Building Bazley's bound for ¹Σg⁺, ³Σu⁺ and ¹Σu⁺ in Be₂⁶⁺ at R = 1 bohr

Two electrons move in the continuum around fixed nuclei: Be(1) and Be(2) are a distance R apart, where R = 1. In atomic units Ĥ = h₁ + h₂ + 1/r₁₂, with h = −∇²/2 − 4/r_Be(1) − 4/r_Be(2). Energies omit the nuclear repulsion, 16/1 = 16. The point group is D∞h, of whose rotations about the z axis only multiples of 45° are used to sort the states. In each of the sectors ¹Σg⁺ (totally symmetric), ³Σu⁺ (transforming like z) and ¹Σu⁺, the levels are E₀ ≤ E₁ ≤ …, with each multiplet counted once. Which configurations carry the lower bound on E₀?

Bounds are rounded outwards (lower ones down, upper ones up). Gaps and percentages come from the printed numbers.

The states of h below −1.61 are counted by the eigenvalues above 1 of its Birman–Schwinger kernel. Expanding that in 1300 Sturmians, with a bound on the rest, shows that eigenvalue number 30 is at most 0.966, so there are only 29: 5×σg + 4×σu + 4×πu + 2×πg + 2×δg + δu + φu. Gaussian orbitals |i⟩ approximate those, and 2×σg + πg + σu + πu more, marked °, allow for correlation. Bounds on their residuals prove h ≥ Σ eᵢ|i⟩⟨i| − 1.61(1 − P), where P projects on all 36. These are the main ones used below, with their radius about the centre of charge and their e:

orbital | √⟨r²⟩ | e
1σg | 0.590 | −12.740
1σu | 0.663 | −11.132
2σg | 1.41 | −4.617
3σg | 1.0 | −4.573
2σu | 1.6 | −3.923
4σg | 2.6 | −2.416
5σg | 2.3 | −2.382
4σu | 3.0 | −2.102
6σg° | 1.6 | −1.144
7σg° | 1.4 | −0.924
5σu° | 1.6 | −0.397

Without repulsion a configuration has its bare energy, the sum of its e. A state with an electron outside P is only known to lie above −12.740 − 1.61 = −14.350, a ceiling on every bound from these orbitals. Bazley's projection restores part of the repulsion: by Cauchy–Schwarz, 1/r₁₂ is at least the operator that is (Q r₁₂ Q)⁻¹ on a set Q of configurations and 0 elsewhere, so that replacement lowers every level. A bound is set either by an eigenvalue of the matrix inside Q or by something left outside. Q starts from the lowest configuration. Each later step adds the lowest one outside if that holds the bound down, and otherwise the one that gains most at that step. The first few give a certificate: with their bare energies D on a diagonal and a rounded matrix M ≥ Q r₁₂ Q, completing squares in D + M⁻¹ − x leaves as many negative ones as there are eigenvalues below x. That is done with the exact M⁻¹ and shown rounded, without terms under 0.0005, and rounding M and x can leave it a little below the table's row for the same configurations. The conclusions use each table's last row, and not these short certificates.

¹Σg⁺ has 7·8/2 (σg⊗σg) + 5·6/2 (σu⊗σu) + 5·6/2 (πu⊗πu) + 3·4/2 (πg⊗πg) + 2·3/2 (δg⊗δg) + 1·2/2 (δu⊗δu) + 1·2/2 (φu⊗φu) = 69 configurations. From above, 128 correlated Gaussians give −23.8533, which leaves 1.6267 to recover from bare (1σg)².

added to Q | its bare energy | bound set by | E₀ ≥ | recovered
(1σg)² | −12.740 − 12.740 = −25.480 | Q's matrix | −24.154 | 81.5%
(1σu)² | −11.132 − 11.132 = −22.264 | Q's matrix | −24.058 | 87.4%
1σg 2σg | −12.740 − 4.617 = −17.357 | Q's matrix | −24.029 | 89.2%
1σg 7σg° | −12.740 − 0.924 = −13.664 | Q's matrix | −24.020 | 89.8%
1σg 4σg | −12.740 − 2.416 = −15.156 | Q's matrix | −24.009 | 90.4%
1σg 6σg° | −12.740 − 1.144 = −13.884 | Q's matrix | −23.992 | 91.5%
1σu 2σu | −11.132 − 3.923 = −15.055 | Q's matrix | −23.987 | 91.8%
all 69 |  | Q's matrix | −23.928 | 95.4%

For the first three, with x = −24.032:

rows of M | rows of M⁻¹, to four decimals | diagonal of D + M⁻¹ − x
0.755  −0.267  −0.157 | 1.5267  0.4815  0.1534 | 0.0787
−0.267  0.831  0.049 | 0.4815  1.3577  0.0064 | 3.1257
−0.157  0.049  1.409 | 0.1534  0.0064  0.7266 | 7.4016

The quadratic form is about 7.402(v₃ + 0.021v₁ + 0.001v₂)² + 3.126(v₂ + 0.154v₁)² + 0.0014v₁². Outside Q nothing is below 1σg 3σg at −17.313, so E₀ ≥ −24.032, against the table's −24.029.

³Σu⁺ has 7·5 (σg⊗σu) + 5·3 (πu⊗πg) + 2·1 (δg⊗δu) = 52 configurations. From above, 128 correlated Gaussians give −22.8411, which leaves 1.0309 to recover from bare 1σg 1σu.

added to Q | its bare energy | bound set by | E₀ ≥ | recovered
1σg 1σu | −12.740 − 11.132 = −23.872 | Q's matrix | −22.932 | 91.2%
1σu 3σg | −11.132 − 4.573 = −15.705 | Q's matrix | −22.915 | 92.8%
1σu 2σg | −11.132 − 4.617 = −15.749 | Q's matrix | −22.903 | 94.0%
1σu 6σg° | −11.132 − 1.144 = −12.276 | Q's matrix | −22.894 | 94.9%
1σu 4σg | −11.132 − 2.416 = −13.548 | Q's matrix | −22.887 | 95.5%
1σu 5σg | −11.132 − 2.382 = −13.514 | Q's matrix | −22.880 | 96.2%
1σg 2σu | −12.740 − 3.923 = −16.663 | Q's matrix | −22.875 | 96.7%
all 52 |  | Q's matrix | −22.858 | 98.4%

For the first three, with x = −22.906:

rows of M | rows of M⁻¹, to four decimals | diagonal of D + M⁻¹ − x
1.065  −0.160  −0.139 | 0.9706  0.1304  0.0924 | 0.0046
−0.160  1.190  0.001 | 0.1304  0.8579  0.0118 | 8.0589
−0.139  0.001  1.458 | 0.0924  0.0118  0.6947 | 7.8517

The quadratic form is about 8.059(v₂ + 0.016v₁ + 0.001v₃)² + 7.852(v₃ + 0.012v₁)² + 0.0014v₁². Outside Q nothing is below 1σg 2σu at −16.663, so E₀ ≥ −22.906, against the table's −22.903.

¹Σu⁺ has 7·5 (σg⊗σu) + 5·3 (πu⊗πg) + 2·1 (δg⊗δu) = 52 configurations. From above, 128 correlated Gaussians give −21.4451, which leaves 2.4269 to recover from bare 1σg 1σu.

added to Q | its bare energy | bound set by | E₀ ≥ | recovered
1σg 1σu | −12.740 − 11.132 = −23.872 | Q's matrix | −21.986 | 77.7%
1σu 3σg | −11.132 − 4.573 = −15.705 | Q's matrix | −21.949 | 79.2%
1σg 2σu | −12.740 − 3.923 = −16.663 | Q's matrix | −21.923 | 80.3%
1σu 7σg° | −11.132 − 0.924 = −12.056 | Q's matrix | −21.898 | 81.3%
1σg 5σu° | −12.740 − 0.397 = −13.137 | Q's matrix | −21.864 | 82.7%
1σu 2σg | −11.132 − 4.617 = −15.749 | Q's matrix | −21.837 | 83.9%
1σg 4σu | −12.740 − 2.102 = −14.842 | Q's matrix | −21.806 | 85.1%
all 52 |  | Q's matrix | −21.687 | 90.0%

For the first three, with x = −21.928:

rows of M | rows of M⁻¹, to four decimals | diagonal of D + M⁻¹ − x
0.531  −0.110  0.122 | 1.9536  0.1901  −0.1350 | 0.0096
−0.110  1.041  −0.126 | 0.1901  0.9884  0.0638 | 7.2114
0.122  −0.126  1.588 | −0.1350  0.0638  0.6452 | 5.9102

The quadratic form is about 7.211(v₂ + 0.026v₁ + 0.009v₃)² + 5.910(v₃ − 0.023v₁)² + 0.0015v₁². Outside Q nothing is below 1σu 2σg at −15.749, so E₀ ≥ −21.928, against the table's −21.923.

Taking out of the full Q every configuration with an orbital of one symmetry lowers the bounds by:

orbitals | ¹Σg⁺ | ³Σu⁺ | ¹Σu⁺
σg | 1.552 (to bare (1σg)²) | 1.014 (to bare 1σg 1σu) | 2.185 (to bare 1σg 1σu)
σu | 0.120 | 1.014 (to bare 1σg 1σu) | 2.185 (to bare 1σg 1σu)
πu | 0.027 | 0.004 | 0.049
πg | 0.006 | 0.004 | 0.049
δg | under 0.001 | under 0.001 | under 0.001
δu | under 0.001 | under 0.001 | under 0.001
φu | under 0.001 | unused | unused

The full bounds took 22 s. In the vector that attains each (uncertified), the slack comes from the projected repulsion and from replacing h by e. Those two parts reach from the unrounded bound up to that vector's own true energy, and so need not add up to the gap to the Gaussians' upper bound. That gap is also given relative to the ionization energy (the ion's ground energy, from a separate trial function, less this level's upper bound: −12.737 + 23.853 = 11.116 for ¹Σg⁺, −12.737 + 22.841 = 10.104 for ³Σu⁺, −12.737 + 21.445 = 8.708 for ¹Σu⁺).

sector | leading weights | true − projected repulsion | ⟨h₁ + h₂⟩ − bare | gap
¹Σg⁺ | (1σg)² 0.965, (1σu)² 0.032, 1σg 2σg 0.0010 | 1.5034 − 1.4275 = 0.0759 | 0.0076 | 0.0747 (0.67%)
³Σu⁺ | 1σg 1σu 0.998, 1σu 3σg 0.00040, 1σu 2σg 0.00021 | 1.0152 − 1.0048 = 0.0104 | 0.0068 | 0.0169 (0.17%)
¹Σu⁺ | 1σg 1σu 0.992, 1σg 2σu 0.0023, 1σu 3σg 0.0013 | 2.3715 − 2.1185 = 0.2530 | 0.0156 | 0.2419 (2.8%)